Free energy of a spin-1 Heisenberg cluster of seven sites

Quantum spins a, b, c, d, e, f, g of size 1 have H = ΣJ S·S′ = a·b + a·e + b·c + e·f + 2 (b·e + c·d + d·g). With ħ and Boltzmann's constant 1, bound F = −T ln Z at T = 2.

Bounds are rounded outwards (lower ones down, upper ones up), and the gaps between them come from the printed numbers.

There are 3⁷ = 2187 states. With X = S(S + 1) = 2, the means mₙ of Hⁿ over them are m₁ = 0, m₂ = ΣJ²XX′/3 = (4×2² + 3×4×2²)/3 = 64/3 and, with one triangle, abe, m₃ = (2/3)ΣΠ(JX) − ΣJ³XX′/6 = (2/3)(16) − 112/6 = −8. Exact integer traces give the next ones as 10288/9, −37520/27, 771976/9, −17113768/81.

Adding angular momenta, b·(a + c) ≥ −3, e·(a + f) ≥ −3, 2 b·e ≥ −4 and 2 d·(c + g) ≥ −6, so H ≥ −16. Parallel spins give the ceiling 10.

Z/2187 is the mean over the spectrum of φ(x) = exp(−(1/2)x), whose derivatives alternate in sign. A Gauss, Radau or Lobatto rule replaces the spectrum by a few weighted nodes with the same first K moments. It fixes none, one or both of those two ends as nodes, and the others are the roots of an orthogonal polynomial. By Hermite's remainder it overestimates Z if it has a node at −16, and otherwise underestimates it.
K = 2: Radau gives (1/13) φ(−16) + (12/13) φ(4/3) ≈ 229.3 + 0.5, so F ≥ −26.255.
   Radau gives (75/91) φ(−32/15) + (16/91) φ(10) ≈ 2.395 + 0.001, so F ≤ −17.128.
K = 3: Lobatto gives 0.032222 φ(−16) + 0.84325 φ(−45/52) + 0.12453 φ(10) ≈ 96.05 + 1.30 + 0.0008, so F ≥ −24.538.
   Gauss, from the roots of 24x² + 9x − 512, gives 0.47972 φ(−4.8101) + 0.5203 φ(4.435) ≈ 5.315 + 0.057, so F ≤ −18.742.
K = 4: Radau, from the roots of 2058x² − 3852x − 37739, gives 0.011194 φ(−16) + 0.5795 φ(−3.447) + 0.4093 φ(5.319) ≈ 33.37 + 3.25 + 0.03, so F ≥ −22.584.
   Radau, from the roots of 2967x² + 12672x − 38636, gives 0.30605 φ(−6.3286) + 0.6299 φ(2.058) + 0.06409 φ(10) ≈ 7.245 + 0.225 + 0.0004, so F ≤ −19.402.
K = 5: Lobatto, from the roots of 388623x² + 832376x − 5776654, gives 0.005019 φ(−16) + 0.3993 φ(−5.072) + 0.5447 φ(2.930) + 0.05097 φ(10) ≈ 14.96 + 5.04 + 0.13 + 0.0003, so F ≥ −21.386.
   Gauss, from the roots of x³ + 1.1537x² − 53.151x − 16.613, gives 0.17636 φ(−7.7419) + 0.5987 φ(−0.3110) + 0.2249 φ(6.899) ≈ 8.463 + 0.699 + 0.007, so F ≤ −19.812.
K = 6: Radau, from the roots of x³ − 1.49578x² − 48.1916x + 31.9731, gives 0.0021592 φ(−16) + 0.25069 φ(−6.5743) + 0.57069 φ(0.65596) + 0.17646 φ(7.4141) ≈ 6.44 + 6.71 + 0.41 + 0.004, so F ≥ −20.596.
   Radau, from the roots of x³ + 6.14826x² − 31.8191x − 81.6511, gives 0.109384 φ(−8.72292) + 0.5020 φ(−2.032) + 0.3544 φ(4.607) + 0.03417 φ(10) ≈ 8.573 + 1.387 + 0.035 + 0.0002, so F ≤ −19.984.

Twenty traces took 4 s. Gaps are relative to −T ln 2187 − F, which is 4.72 at the last row's midpoint, and some odd K are skipped.
K | F ≥ | F ≤ | gap
6 | −20.596 | −19.984 | 13%
7 | −20.275 | −20.063 | 4.5%
8 | −20.152 | −20.090 | 1.3%
9 | −20.116 | −20.099 | 0.36%
10 | −20.1059 | −20.1019 | 0.085%
12 | −20.10289 | −20.10271 | 0.0038%
14 | −20.1027572 | −20.1027512 | 0.00013%
15 | −20.10275329 | −20.10275234 | 2.0×10⁻⁵%
For the lower bound at K = 6, the bond-by-bond floor −20 gives −21.249, and the floor −12.03 from a certified diagonalization gives −20.238.

The susceptibility has χT = tr M²e^(−H/T)/Z, with M = ΣSᶻ. The same rules bound that trace, on the spectrum weighted by M², and it is divided by the opposite bound on Z. The mean of M² over all states is ΣX/3 = 14/3, that of M²H is (2/9)ΣJXX′ = 80/9, and higher powers of H give 3040/27, 1424/3, 172864/27, 2705920/81. With K = 12:
T | F ≥ | F ≤ | χT ≥ | χT ≤
8 | −62.859 | −62.858 | 3.672 | 3.673
4 | −33.371 | −33.370 | 2.938 | 2.939
2 | −20.103 | −20.102 | 2.114 | 2.116
1 | −15.01 | −14.94 | 1.46 | 1.69
1/2 | −14.48 | −13.05 | 0.06 | 36.48